Five strictly correlated electrons in a row of three model atoms

On a continuous line, the density ρ is a sum of normalized peaks, with weights 1 for exp(−2|x|), 3 for exp(−|x − 2|) and 1 for exp(−|x − 7|). Pairs at distance d repel with w = exp(−d/2). V is the least mean repulsion of any plan, a joint distribution of the five positions with density ρ.

Bounds on the repulsion are rounded outwards (lower ones down, upper ones up), but the terms of a sum to the nearest. Gaps come from the printed numbers.

Let N(x) be the mean number to the left of x. For falling, convex w, Seidl's plan is optimal (Colombo, De Pascale and Di Marino): draw t uniformly from (0, 1), and put the electrons where N(x) = t, t + 1, t + 2, t + 3 and t + 4. It keeps the count in every interval as steady as whole numbers allow. Here the electrons' territories meet at x = 0.30, 1.61, 2.40 and 5.05.

To bound its energy, cut t into K equal slices. Since w is convex, a pair's mean repulsion in a slice is at least w at its mean distance (Jensen), and at most the chord of w there, drawn across all distances that the positions' ranges allow (w at the least, if they are unbounded). For K = 5, with the chords from unrounded positions:
t | ranges of the positions | mean positions | repulsion ≥ | ≤
0 to 0.2 | −∞ to −0.77, 0.30 to 0.57, 1.61 to 1.79, 2.40 to 2.62, 5.05 to 6.19 | −1.509, 0.431, 1.701, 2.510, 5.675 | 0.3791 + 0.2009 + 0.1341 + 0.0275 + 0.5299 + 0.3536 + 0.0727 + 0.6673 + 0.1371 + 0.2055 ≥ 2.707 | 3.146
0.2 to 0.4 | −0.77 to −0.34, 0.57 to 0.87, 1.79 to 1.94, 2.62 to 2.90, 6.19 to 6.81 | −0.5284, 0.7210, 1.8630, 2.7580, 6.5272 | 0.5354 + 0.3025 + 0.1934 + 0.0294 + 0.5650 + 0.3611 + 0.0549 + 0.6392 + 0.0971 + 0.1519 ≥ 2.929 | 2.965
0.4 to 0.6 | −0.34 to −0.09, 0.87 to 1.16, 1.94 to 2.07, 2.90 to 3.29, 6.81 to 7.24 | −0.206, 1.020, 2.004, 3.087, 7.022 | 0.5417 + 0.3312 + 0.1927 + 0.0269 + 0.6114 + 0.3558 + 0.0497 + 0.5819 + 0.0813 + 0.1398 ≥ 2.912 | 2.940
0.6 to 0.8 | −0.09 to 0.09, 1.16 to 1.41, 2.07 to 2.22, 3.29 to 3.91, 7.24 to 7.94 | −0.003, 1.287, 2.146, 3.573, 7.550 | 0.5247 + 0.3415 + 0.1673 + 0.0229 + 0.6508 + 0.3189 + 0.0437 + 0.4899 + 0.0671 + 0.1369 ≥ 2.763 | 2.801
0.8 to 1 | 0.09 to 0.30, 1.41 to 1.61, 2.22 to 2.40, 3.91 to 5.05, 7.94 to ∞ | 0.188, 1.512, 2.312, 4.424, 8.936 | 0.5158 + 0.3458 + 0.1203 + 0.0126 + 0.6703 + 0.2332 + 0.0244 + 0.3478 + 0.0364 + 0.1048 ≥ 2.411 | 2.643

Averaging over the slices, with the last upper bound standing for V in gap/V:
K | V ≥ | V ≤ | gap/V | time
1 | 2.69 | 5.25 | 93% | 0.01 s
2 | 2.72 | 3.37 | 24% | 0.02 s
5 | 2.7444 | 2.8990 | 5.6% | 0.03 s
20 | 2.7556 | 2.7755 | 0.72% | 0.1 s
100 | 2.75790 | 2.75985 | 0.071% | 0.6 s
500 | 2.758174 | 2.758356 | 0.0066% | 3 s

The dual certificate is the Kantorovich potential u, whose slope at x is the leftward force from the other electrons when one is at x. With u(−∞) = 0, uncertified and from unrounded positions:
x | ρ | N(x) | the others | u′ | u
−3 | 0.013 | 0.011 | 0.3, 1.6, 2.4, 5.1 | 0.19 | 0.38
−2 | 0.046 | 0.037 | 0.3, 1.6, 2.4, 5.3 | 0.30 | 0.62
−1 | 0.21 | 0.143 | 0.5, 1.7, 2.6, 5.9 | 0.46 | 1.00
0 | 1.2 | 0.703 | 1.3, 2.1, 3.6, 7.5 | 0.53 | 1.52
1 | 0.69 | 1.485 | −0.2, 2.0, 3.1, 7.0 | 0.24 | 1.84
2 | 1.5 | 2.494 | −0.2, 1.0, 3.1, 7.0 | −0.14 | 1.97
3 | 0.56 | 3.456 | −0.3, 1.0, 2.0, 6.9 | −0.51 | 1.57
4 | 0.23 | 3.822 | 0.1, 1.4, 2.2, 8.1 | −0.35 | 1.14
5 | 0.14 | 3.993 | 0.3, 1.6, 2.4, 11.3 | −0.25 | 0.85
6 | 0.21 | 4.156 | −0.9, 0.5, 1.8, 2.6 | −0.20 | 0.62
7 | 0.51 | 4.490 | −0.2, 1.0, 2.0, 3.1 | −0.15 | 0.45
8 | 0.19 | 4.812 | 0.1, 1.4, 2.2, 4.0 | −0.12 | 0.31
9 | 0.069 | 4.931 | 0.2, 1.5, 2.3, 4.6 | −0.09 | 0.20
10 | 0.025 | 4.975 | 0.3, 1.6, 2.4, 4.9 | −0.06 | 0.13

Moving the peaks, with their shapes fixed (K = 200):
centres | V ≥ | V ≤
0, 1, 3.5 | 3.91200 | 3.91284
0, 1.5, 5.25 | 3.25031 | 3.25107
0, 3, 10.5 | 2.14356 | 2.14418
0, 4, 14 | 1.80675 | 1.80725